Is there a bond in the 15tδ state of LiH³⁺?

An electron in ℝ³ has H = −½Δ − 3/r_A − 1/r_B in atomic units, with A and B fixed R apart. In ξ = (r_A+r_B)/R and η = (r_B−r_A)/R, the level that becomes 15t in the united atom, 15tδ, has axial angular momentum m = 2, no node in ξ and 12 nodes in η. With its energy E(R), does W = E + 3/R have a well, or dip under its limit at infinite R?

Bounds are rounded outwards (lower ones down, upper ones up), with the well's depth rounded down and distances after "good to" up. The percentage comes from the printed numbers.

The levels 3dδ, 4fδ, … differ only in η nodes and never cross. At large R the first 12 go to A's n = 3 to 12 and B's n = 3 to 4, so 15tδ ends at −9/338 on A, with n = 13 and parabolic numbers n₁ = 0, n₂ = 10. There W ≈ −0.02663 + 2/R − 65/R² − 4056/R³ (uncertified), which repels at long range through the charges 1 and 2 of the fragments.

With E = −2p²/R², 2r_Ar_B(H−E) is the sum of X = −∂(ξ²−1)∂ + 4/(ξ²−1) + p²(ξ²−1) − 4Rξ on ξ > 1 and Y = −∂(1−η²)∂ + 4/(1−η²) + p²(1−η²) − 2Rη on |η| < 1. X's lowest eigenvalue α and Y's 13th β grow with p and cancel at the level, so 15tδ lies above a trial energy exactly when α + β > 0 there. On Laguerre and Legendre series, X and Y are diagonal plus a sum of squares. Dropping the squares beyond a cut gives exact floors under α and β, and zeroing the coefficients beyond it gives ceilings.
An uncertified scan of the curve suggests three distances, and their energies the trial value W = −0.0215, where p² = 1.5R + 0.01075R²:
R = 100, p² ≈ 257.50: α ≥ −346 and β ≥ 367, so α + β ≥ 21.
R = 150, p² ≈ 466.88: α ≤ −515 and β ≤ 513, so α + β ≤ −2.
R = 200, p² ≈ 730.00: α ≥ −685 and β ≥ 687, so α + β ≥ 2.
So W is under −0.0215 at 150 but above it at 100 and 200, and has a minimum between. Shorter cuts at N Laguerre and L Legendre terms show how many that takes:
N | L | W(100) ≥ | W(150) ≤ | W(200) ≥ | well? | time
2 | 20 | −0.03124 | −0.01855 | −0.10000 | undecided | 10 ms
2 | 23 | −0.02505 | −0.02014 | −0.05587 | undecided | 10 ms
3 | 26 | −0.01769 | −0.02134 | −0.03496 | undecided | 10 ms
3 | 29 | −0.01768 | −0.02178 | −0.02979 | undecided | 10 ms
3 | 32 | −0.01768 | −0.02182 | −0.02132 | yes | 10 ms
4 | 32 | −0.01651 | −0.02182 | −0.02124 | yes | 10 ms

Closer triples narrow it. W(160) is at least 0.00016 under W(150) and 0.00018 under W(170). W(160) is at least 2.0×10⁻⁵ under W(158) and 3.9×10⁻⁶ under W(162). W(160.8) is at least 1.0×10⁻⁷ under W(160.6) and 2.0×10⁻⁷ under W(161). So a minimum lies within 0.2 of 160.8, where W ≤ −0.02199.

Here are more enclosures along 15tδ. The kinetic energy T, and W's slope, which the virial theorem gives as −(W+T)/R from unrounded values, are uncertified.
R | E | W + 9/338 | T | slope
96 | [−0.0465, −0.0464] | [0.0113, 0.0115] | 0.0492 | −0.00035
130 | [−0.0443, −0.0442] | [0.0054, 0.0056] | 0.0286 | −5.7×10⁻⁵
160 | [−0.0408, −0.0407] | [0.0045, 0.0047] | 0.0229 | −5.4×10⁻⁶
200 | [−0.0363, −0.0362] | [0.0053, 0.0055] | 0.0185 | 1.4×10⁻⁵
260 | [−0.0323, −0.0322] | [0.0058, 0.0060] | 0.0192 | 5.7×10⁻⁶
281 | [−0.0313, −0.0312] | [0.0060, 0.0062] | 0.0193 | 4.4×10⁻⁶

To cover the gaps between these points, note that the product RE falls as R grows, with slope −T. So a floor under E at R keeps W ≥ −0.023 inwards as far as (RE + 3)/(−0.023):
E(281) ≥ −0.0313 gives RW ≥ −5.7953, good to 252.
E(252) ≥ −0.0327 gives RW ≥ −5.2404, good to 228.
E(228) ≥ −0.0341 gives RW ≥ −4.7748, good to 208.
E(208) ≥ −0.0356 gives RW ≥ −4.4048, good to 192.
E(192) ≥ −0.037 gives RW ≥ −4.104, good to 179.
E(179) ≥ −0.0384 gives RW ≥ −3.8736, good to 169.
E(169) ≥ −0.0396 gives RW ≥ −3.6924, good to 160.6.
E(160.6) ≥ −0.0407 gives RW ≥ −3.53642, good to 153.8.
E(153.8) ≥ −0.0415 gives RW ≥ −3.3827, good to 147.1.
E(147.1) ≥ −0.0422 gives RW ≥ −3.20762, good to 139.5.
E(139.5) ≥ −0.0431 gives RW ≥ −3.01245, good to 131.
E(131) ≥ −0.0442 gives RW ≥ −2.7902, good to 121.4.
E(121.4) ≥ −0.0453 gives RW ≥ −2.49942, good to 109.
E(109) ≥ −0.0463 gives RW ≥ −2.0467, good to 89.
E(89) ≥ −0.0461 gives RW ≥ −1.1029, good to 48.
E(48) ≥ −0.0386 gives RW ≥ 1.1472, good to 0.
That is 16 steps. W ≥ −0.0222 takes 33 steps (0.5 s). W ≥ −0.02203 takes 64 steps (0.9 s).

So the least W for R ≤ 281 is in [−0.02203, −0.02199], a gap of 2.9% of the depth 0.00139 that comes next. Leaving the well outwards costs at least 0.00139 hartree, as W(281) ≥ −0.0206. Its bottom is at least 0.0045 above −9/338, so this well is only metastable.